Limits on short-range order in an alloy on the strained honeycomb lattice

The infinite strained honeycomb lattice has sites (0,0), (0,2), repeated with periods (1,3) and (−1,3), with metric R² = 4x² + y². A fraction θ of the sites hold solute atoms (n = 1), and the rest host atoms (n = 0). Each symmetry class of pairs has a mean P = ⟨nᵢnⱼ⟩ and a Warren–Cowley parameter α = (P − θ²)/(θ − θ²).

class | R² | example | pairs per site
1 | 4 | (0,0) to (0,2) | 1/2
2 | 5 | (1,−1) to (0,0) | 1
4 | 16 | (0,0) to (2,0) | 1
4′ | 16 | (0,−4) to (0,0) | 1/2

Bound α₄′ from both sides, over all arrangements with (θ, α₁, α₂, α₄) = (1/6, 0.6, 0.15, −0.1), (1/2, −0.3, −0.4, 0.05), (1/3, −0.4, 0.35, −0.1), (1/4, 0.15, 0.8, 0.6) or (1/2, 0.4, −0.5, 0.1).

An inequality that holds in every state of a small cluster can be averaged over all the cluster's symmetry images. That makes it a linear constraint on the moments (θ, P₁, P₂, P₄, P₄′) in any configuration, periodic or not. Below, a, b, c, … are the values on a cluster's sites, in order, and brackets give the classes of their pairs. Coexisting domains of periodic structures attain any weighted mean of their moments.

For (1/6, 0.6, 0.15, −0.1), P = (1 + 5α)/36.
Trivially P₁ ≥ 0, so α₁ ≥ −1/5. Let I be the pure host, with moments (0, 0, 0, 0, 0). Let II be solute atoms only at (1,−7), (−1,−3), (1,−3), (3,−3), (0,0), (4,0), (2,2), (−1,3), (1,5), (3,5), (0,8), (2,8), with periods (6,0), (3,15) (30-site cell), with moments (2/5, 0, 0, 4/15, 1/5). The mixture (7/12) I + (5/12) II attains it.
On the pair a (0,0), b (0,2) [in class 1], L₁ = ⟨b(1−a)⟩ = θ − P₁ ≥ 0.
P₁ = θ − L₁ ≤ 1/6, so α₁ ≤ 1. Let III be the pure solute, with moments (1, 1, 1, 1, 1). The mixture (5/6) I + (1/6) III attains it.

Now fix α₁ = 0.6, so that P₁ = 1/9.
Trivially P₂ ≥ 0, so α₂ ≥ −1/5. Let IV be solute atoms only where x ≡ 0 mod 2 (4-site cell), with moments (1/2, 1/2, 0, 1/2, 1/2). The mixture (23/36) I + (5/36) II + (2/9) IV attains it.
On (1,−1), (0,0) [in class 2], L₂ = ⟨a(1−b)⟩ = θ − P₂ ≥ 0.
P₂ = θ − L₂ ≤ 1/6, so α₂ ≤ 1. Let V be solute atoms only where y ≡ 0, 5 mod 6 (4-site cell), with moments (1/2, 0, 1/2, 1/2, 0). The mixture (7/9) I + (1/9) V + (1/9) III attains it.

Now fix α₂ = 0.15, so that P₁ = 1/9 and P₂ = 7/144.
Trivially P₄ ≥ 0, so α₄ ≥ −1/5. Let VI be solute atoms only where 3x + y ≡ 0, 8 mod 9 (6-site cell), with moments (1/3, 0, 0, 0, 0). Let VII be solute atoms only where x ≡ 0 mod 3 (6-site cell), with moments (1/3, 1/3, 0, 0, 1/3). Let VIII be solute atoms only where 3x − y ≡ 0, 10 mod 12 (4-site cell), with moments (1/2, 1/2, 1/4, 0, 0). The mixture (43/72) I + (1/6) VI + (1/24) VII + (7/36) VIII attains it.
On (0,0), (2,0) [in class 4], L₃ = ⟨b(1−a)⟩ = θ − P₄ ≥ 0.
P₄ = θ − L₃ ≤ 1/6, so α₄ ≤ 1. Let IX be solute atoms only where y ≡ 0 mod 3 (2-site cell), with moments (1/2, 0, 0, 1/2, 0). The mixture (103/144) I + (1/9) IX + (1/8) IV + (7/144) III attains it.

Now fix α₄ = −0.1, so that P₁ = 1/9, P₂ = 7/144 and P₄ = 1/72.
Trivially P₄′ ≥ 0, so α₄′ ≥ −1/5. Let X be solute atoms only at (0,0), (0,2), with periods (2,6), (−2,6) (8-site cell), with moments (1/4, 1/4, 0, 0, 0). Let XI be solute atoms only where 3x + 2y ≡ 0, 1, 3, 10 mod 12 (8-site cell), with moments (1/2, 0, 1/4, 0, 0). The mixture (1/2) I + (1/3) X + (1/12) XI + (1/36) V + (1/18) VIII attains it.
On (0,−4), (0,0) [in class 4′], L₄ = ⟨a(1−b)⟩ = θ − P₄′ ≥ 0.
P₄′ = θ − L₄ ≤ 1/6, so α₄′ ≤ 1. Let XII be solute atoms only where x + y ≡ 0 mod 4 (4-site cell), with moments (1/2, 0, 1/4, 0, 1/2). Let XIII be solute atoms only where x ≡ 0, 1 mod 4 (8-site cell), with moments (1/2, 1/2, 1/4, 0, 1/2). The mixture (11/18) I + (1/6) VII + (1/9) XII + (1/36) IV + (1/12) XIII attains it. These bounds on α₄′ span 100% of a lone pair's range, −1/5 to 1.

For (1/2, −0.3, −0.4, 0.05), P = (1 + α)/4, so P₁ = 7/40, P₂ = 3/20 and P₄ = 21/80.
Trivially P₄′ ≥ 0, so α₄′ ≥ −1. The mixture (37/80) IX + (1/8) XI + (1/16) V + (7/20) VIII attains it.
On the 4-site cluster a (1,3), b (1,−1), c (0,0), d (0,2) [cd in class 1; bc, da in 2; ab in 4′], one of a = b, b ≠ c, c ≠ d, d ≠ a must fail. Their failure rates obey (2θ − 2P₄′) + 2(1 − 2θ + 2P₂) + (1 − 2θ + 2P₁) ≥ 1, or L₅ = 1 − 2θ + P₁ + 2P₂ − P₄′ ≥ 0.
P₄′ = 1 − 2θ + P₁ + 2P₂ − L₅ ≤ 19/40, so α₄′ ≤ 9/10. Let XIV be solute atoms only where y ≡ 0, 1 mod 4 (8-site cell), with moments (1/2, 0, 1/4, 1/2, 1/2). The mixture (1/20) IX + (19/40) XII + (1/8) XIV + (7/20) IV attains it. These bounds on α₄′ span 95% of a lone pair's range, −1 to 1.

For (1/3, −0.4, 0.35, −0.1), P = (1 + 2α)/9, so P₁ = 1/45, P₂ = 17/90 and P₄ = 4/45.
Trivially P₄′ ≥ 0, so α₄′ ≥ −1/2. The mixture (13/45) I + (4/45) X + (1/45) IX + (4/9) XI + (7/45) V attains it.
On a (0,0), b (1,−1), c (1,3), d (0,2) [da in 1; ab, cd in 2; bc in 4′], one of a = b, b = c, c = d, d ≠ a must fail. Their failure rates obey 2(2θ − 2P₂) + (2θ − 2P₄′) + (1 − 2θ + 2P₁) ≥ 1, or L₆ = 2θ + P₁ − 2P₂ − P₄′ ≥ 0.
P₄′ = 2θ + P₁ − 2P₂ − L₆ ≤ 14/45, so α₄′ ≤ 9/10. The mixture (16/45) I + (22/45) XII + (4/45) XIV + (2/45) V + (1/45) III attains it. These bounds on α₄′ span 93% of a lone pair's range, −1/2 to 1.

For (1/4, 0.15, 0.8, 0.6), P = (1 + 3α)/16, so P₁ = 29/320, P₂ = 17/80 and P₄ = 7/40.
On a (0,0), b (0,2), c (1,3), d (1,−1) [ab in 1; bc, da in 2; cd in 4′], one of a = b, b = c, c ≠ d, d = a must fail. Their failure rates obey (2θ − 2P₁) + 2(2θ − 2P₂) + (1 − 2θ + 2P₄′) ≥ 1, or L₇ = 2θ − P₁ − 2P₂ + P₄′ ≥ 0.
P₄′ = P₁ + 2P₂ + L₇ − 2θ ≥ 1/64, so α₄′ ≥ −1/4. The mixture (33/64) I + (51/160) V + (3/20) VIII + (1/64) III attains it.
P₄′ = 2θ + P₁ − 2P₂ − L₆ ≤ 53/320, so α₄′ ≤ 11/20. The mixture (189/320) I + (3/20) XII + (27/160) V + (29/320) III attains it. These bounds on α₄′ span 60% of a lone pair's range, −1/3 to 1.

For (1/2, 0.4, −0.5, 0.1), P = (1 + α)/4, so P₁ = 7/20, P₂ = 1/8 and P₄ = 11/40.
On the sites of L₇, one of a = b, b ≠ c, c ≠ d, d ≠ a must fail. Their failure rates obey (2θ − 2P₁) + 2(1 − 2θ + 2P₂) + (1 − 2θ + 2P₄′) ≥ 1, or L₈ = 1 − 2θ − P₁ + 2P₂ + P₄′ ≥ 0.
P₄′ = 2θ + P₁ + L₈ − 1 − 2P₂ ≥ 1/10, so α₄′ ≥ −3/5. Let XV be solute atoms only where y ≡ 0, 2, 3, 5 mod 12 (8-site cell), with moments (1/2, 1/2, 1/4, 1/2, 0). The mixture (3/10) IX + (1/5) IV + (9/20) VIII + (1/20) XV attains it.
P₄′ = θ − L₄ ≤ 1/2, so α₄′ ≤ 1. The mixture (1/80) I + (3/10) XII + (21/40) IV + (3/20) XIII + (1/80) III attains it. These bounds on α₄′ span 80% of a lone pair's range, −1 to 1.

The searches whose results were kept took 0.6 s.